Bounds from closed walks for the Hubbard model on a two-dimensional net with hexagons, 8-rings and four sites per cell at n = 1

Spin-½ electrons move on an infinite two-dimensional lattice with sites A, B, C and D in each cell. Each cell's bonds, with the far end's cell offset in brackets, are of three types:
  α: A–B, A–D, B–C(1,1), C–D(1,1)
  β: A–C
  γ: C–A(0,1)
Coordination numbers are 4 for A and C, and 2 for B and D.

  H = −Σ_bonds t T_ij + Σ_sites U d_i,

with T_ij = Σ_σ (c†_iσ c_jσ + h.c.), n_i = n_i↑ + n_i↓ and d_i = n_i↑ n_i↓. Here t = 1 and U = 10. There is n = 1 electron per site, and e is the ground-state energy per site. What do closed walks prove about e and ⟨d⟩?

Bounds are rounded outwards (lower ones down, upper ones up). Gaps come from the printed bounds, as does the percentage after “at least”, which is rounded down.

The Langer–Mattis bound. The lattice is bipartite, so averaging over particle–hole conjugation makes every ⟨n_iσ⟩ = ½. Then b_iσ = (2n_i,−σ − 1)c_iσ has {b, b†} = 1 and ⟨{c, b†}⟩ = 0, so c and b obey Pauli's principle as two orbitals would. Since d = (c†b + b†c)/4 + n_σ/2, H is quadratic in them apart from U/4 per site, and a level ε of the hopping matrix gives the block [[ε, 1.25], [1.25, 0]] for each spin. Filling the negative levels gives
  e ≥ 2.5 − avg √(ε² + 6.25),
where avg is the mean over that matrix's spectrum. The Fermi sea in a staggered magnetic field ±Δ has ⟨d_i⟩ = ¼ − m_i², m_i being its staggered shift of ⟨n_i↑⟩. With |U|m² ≥ 2Δm − Δ²/|U|,
  e ≤ 2.5 + Δ²/10 − avg √(ε² + Δ²).

At wave vector k the levels solve ε⁴ − (6 + 2 cos k₂)ε² + (2 cos k₁ + 4 cos(k₁ + k₂) + 2 cos(k₁ + 2k₂))ε + 2 − 2 cos(2k₁ + 2k₂) = 0. Let w count the walks of j steps to each site. Then Σw², averaged over the start, is M_2j = avg ε^2j.
  From A (and likewise C), by j:
    1: 1 on C(0,−1), B, C, D. Σw² = 4.
    2: 4 on A; 1 on B(−1,−2), B(−1,−1), C(−1,−1), A(0,−1), A(0,1), D(1,0), C(1,1), D(1,1). Σw² = 24.
    3: 7 on C(0,−1), C; 5 on B, D; 2 on A(−1,−1), A(1,1); 1 on B(−2,−2), A(−1,−2), A(−1,0), C(0,−2), B(0,−1), D(0,−1), B(0,1), C(0,1), D(0,1), A(1,0), A(1,2), D(2,2). Σw² = 168.
    4: 24 on A; 10 on A(0,−1), A(0,1); 9 on 4 sites; 8 on B(−1,−2), D(1,0); 4 on C(−1,−2), C(1,0); 2 on 6 sites; 1 on 12 sites. Σw² = 1296.
    5: 52 on C; 50 on C(0,−1); 33 on B, D; 24 on A(−1,−1), A(1,1); 15 on C(0,1); 14 on 6 sites; 13 on C(0,−2); 12 on B(0,1), D(0,1); 10 on B(−2,−2), D(2,2); 4 on B(−2,−3), D(2,1); 3 on C(−2,−2), C(2,2); 2 on 10 sites; 1 on 10 sites. Σw² = 10692.
  From B (and likewise D), by j:
    1: 1 on A, C(1,1). Σw² = 2.
    2: 2 on B; 1 on C(0,−1), C, D, A(1,1), A(1,2), D(2,2). Σw² = 10.
    3: 5 on A, C(1,1); 2 on D(1,1); 1 on B(−1,−2), B(−1,−1), C(−1,−1), A(0,−1), A(0,1), C(1,0), D(1,0), B(1,1), B(1,2), C(1,2), D(1,2), A(2,2). Σw² = 66.
    4: 10 on B; 9 on C, A(1,1); 8 on C(0,−1), A(1,2); 6 on D, D(2,2); 2 on 6 sites; 1 on 12 sites. Σw² = 498.
    5: 33 on A, C(1,1); 18 on D(1,1); 14 on A(0,1), C(1,0); 12 on A(0,−1), C(1,2); 11 on B(−1,−1), B(1,1); 10 on 4 sites; 9 on B(−1,−2), B(1,2); 4 on C(−1,−2), A(2,3); 3 on B(−1,0), B(1,0); 2 on 6 sites; 1 on 14 sites. Σw² = 4074.
Carried on to j = 6, this gives M_2 = (2 × 4 + 2 × 2)/4 = 3, M_4 = (2 × 24 + 2 × 10)/4 = 17, M_6 = (2 × 168 + 2 × 66)/4 = 117, M_8 = (2 × 1296 + 2 × 498)/4 = 897, M_10 = 7383 and M_12 = 63755.

In x = ε², the square root has negative even derivatives and positive odd ones. So Gauss's quadrature overestimates its mean, and Radau's, with an extra node at x = 0, underestimates it.
  One Gauss node, at M_2: e ≥ 2.5 − √(3 + 6.25) ≥ −0.5414.
  One Radau node, at M_4/M_2 = 17/3 with weight M_2²/M_4 = 9/17, and Δ = 4.7: 2.5 + 2.209 − (8/17) × 4.7 − (9/17)√(17/3 + 22.09) gives e ≤ −0.2919.
More nodes are zeros of the orthogonal polynomials P_(j+1) = εP_j − a_j P_(j−1), with a_j = 3, 8/3, 31/12, 381/124, 10572/3937, 672235/335661. Each sum is of weight × square root, and its bound is certified from unrounded values.
  Gauss, to M_6: 4x² − 33x + 31 = 0 at 1.081051 and 7.168949; 0.684793 × 2.707591 + 0.315207 × 3.663188 ≈ 3.008802, so e ≥ −0.5089.
  Radau, to M_8, Δ = 4.7: 31x² − 351x + 780 = 0 at 3.03662 and 8.28597; 0.32564 × 4.70000 + 0.49296 × 5.01265 + 0.18140 × 5.51144 ≈ 5.00132, so e ≤ −0.2923.
  Gauss, to M_10: 127x³ − 1779x² + 6009x − 2643 = 0 at 0.51567, 4.47620 and 9.01600; 0.50142 × 2.60109 + 0.38630 × 3.27509 + 0.11228 × 3.90717 ≈ 3.00810, so e ≥ −0.5081.
  Radau, to M_12, Δ = 4.7: 2643x³ − 42316x² + 184986x − 188187 = 0 at 1.46106, 5.22805 and 9.32148; 0.23046 × 4.70000 + 0.36654 × 4.85294 + 0.31564 × 5.22667 + 0.08736 × 5.60459 ≈ 5.00132, so e ≤ −0.2923.
Walks of 16, 24 or 32 steps give −0.5081 ≤ e ≤ −0.2923, in <0.1 s. By Radau's rule the lower formula is at most −0.5080.

Anderson's bound instead spreads one cell of H − μN over equivalent terms of an operator h on the sites A00 B00 A11 C11 A12 D22, numbered from 1, and takes its lowest level over all particle numbers. Sites are named by position, so B10 is site B of cell (1,0). The best weights, at μ = 5, round to
  h = −0.66 T_12 − 2 T_24 − 1.34 T_46 − T_34 − T_45 − 0.25 d_1 + 0.46 d_3 + 19.33 d_4 + 0.46 d_5 + 16.44 d_2 + 3.56 d_6 + 0.12 n_1 − 0.23 n_3 − 9.66 n_4 − 0.23 n_5 − 8.22 n_2 − 1.78 n_6.
With 0, 1, 2, … electrons the lowest levels are about 0.00, −11.33, −19.24, −21.11, −21.52, −21.723, −21.727, −21.733, −21.53, −21.12, −19.24, −11.34, 0.00. The proved minimum gives e ≥ [−21.7332 + 5 × 4]/4 = −0.4333. A separate certificate, not shown, has less rounded coefficients, and its own minimum over all particle numbers gives −0.4319.
Below, U varies, and the best bounds' gap is relative to |upper bound|.
U | Langer–Mattis | cluster | upper bound | gap
2.5 | −1.0426 | −1.1009 | −0.8866 | 18%
5 | −0.7866 | −0.7770 | −0.5451 | 43%
10 | −0.5081 | −0.4319 | −0.2923 | 48%
20 | −0.2850 | −0.2098 | −0.1488 | 41%
40 | −0.1480 | −0.1015 | −0.0748 | 36%
The cluster is better at U = 5, 10, 20 and 40. At large U the two formulas tend to −6/|U| and −3/|U|.

At U = 10, a matrix-product state of bond dimension 120 on independent strips improves the upper bound to −0.3212, so at least 13% of the gap between the two 32-step bounds lies on the upper side. Thus −0.4319 ≤ e ≤ −0.3212. The lower bound comes from the separate certificate for the cluster. Since e is concave in U with slope ⟨d⟩, the chord to U = 20 gives ⟨d⟩ ≥ (−0.2098 + 0.3212)/10 ≥ 0.011, and that to U = 5 gives ⟨d⟩ ≤ (−0.3212 + 0.7770)/5 ≤ 0.092. Uncertified, the lower formula's slope is 0.038, and the best trial state has 0.029.